An electron in a nanocrystal of tetrahedral symmetry with 22 facets

In nm, the crystal is cut out by x ≤ 4, x + y ≤ 5 and x + y + z ≤ 6, with their images under permutations of x, y and z and changes of two signs. Bound the lowest eigenvalue λ of the continuum −∇² with hard walls, and the confinement energy 38.1λ/m meV for an effective mass of m = 0.1 electron masses.

Bounds are rounded outwards (lower ones down, upper ones up). Gaps, percentages and energies in meV come from the printed bounds.

facet | copies | corners | area | distance from (0, 0, 0) | copies×area/distance
x = 4 | 6 | (4, −1, −1), (4, 1, −1), (4, 1, 1), (4, −1, 1) | 4 | 4 | 6
x + y = 5 | 12 | (4, 1, −1), (5/2, 5/2, −5/2), (1, 4, −1), (1, 4, 1), (4, 1, 1) | 33√2/4 | 5√2/2 | 198/5
x + y + z = 6 | 4 | (4, 1, 1), (1, 4, 1), (1, 1, 4) | 9√3/2 | 2√3 | 9

The volume is 32 + 165 + 36 = 233, and a ball of that volume has a lower level (Faber–Krahn), so λ ≥ 0.6773. A trial state that is constant on scaled copies of the surface gives λ ≤ π²Σ(area/distance)/(3×volume) ≈ π²×54.600/(3×233.00), at most 0.7710.

The section at height z or −z has the area S = 46 for 0 ≤ z ≤ 1, 59 − 12z − z² for 1 ≤ z ≤ 5/2 and 84 − 32z + 3z² for 5/2 ≤ z ≤ 4. By Faber–Krahn in the plane it costs at least V = (2.4048255…)²π/S, so the lowest level of −f″ + Vf is a lower bound. With each slab's least V, integrate −f″ + Vf = 0.621f downwards from f(4) = 0:

down to z | largest S | V ≥ | −f′/f
3.75 | 6.188 | 2.93 | 4.19
3.5 | 8.750 | 2.07 | 2.25
3.25 | 11.69 | 1.55 | 1.60
3 | 15.00 | 1.21 | 1.25
2.75 | 18.69 | 0.972 | 1.02
2.5 | 22.75 | 0.798 | 0.849
2.25 | 26.94 | 0.674 | 0.711
2 | 31.00 | 0.586 | 0.596
1.75 | 34.938 | 0.520 | 0.497
1.5 | 38.75 | 0.468 | 0.408
1.25 | 42.44 | 0.428 | 0.326
1 | 46.00 | 0.394 | 0.249
0.75 | 46.00 | 0.394 | 0.180
0.5 | 46.00 | 0.394 | 0.118
0.25 | 46.00 | 0.394 | 0.059
0 | 46.00 | 0.394 | 0.0021

With no node and f still growing at the middle, λ ≥ 0.621. Among states even under x ↔ y and x ↔ −y, Liu's Crouzeix–Raviart bound (10886 faces) puts the first two levels above 0.649 and 1.23. Given the second, Lehmann–Goerisch turns each Ritz upper bound into a lower one, here with polynomials on 78 tetrahedra:

degree | functions | lower | upper | gap/upper | time
2 | 96 | 0.680 | 0.716 | 5.0% | 30 ms
3 | 333 | 0.6993 | 0.7008 | 0.21% | 60 ms
4 | 800 | 0.70002 | 0.70037 | 0.050% | 0.1 s
6 | 2736 | 0.700214 | 0.700265 | 0.0073% | 0.9 s

With 0.700214 ≤ λ ≤ 0.700265, the energy is 266.781 to 266.801 meV, of which Faber–Krahn proves 97% and the slices 89%. The lowest level that is odd under x ↔ y lies in [1.4239, 1.4256], by the same method, so it is 275.70 to 276.38 meV higher.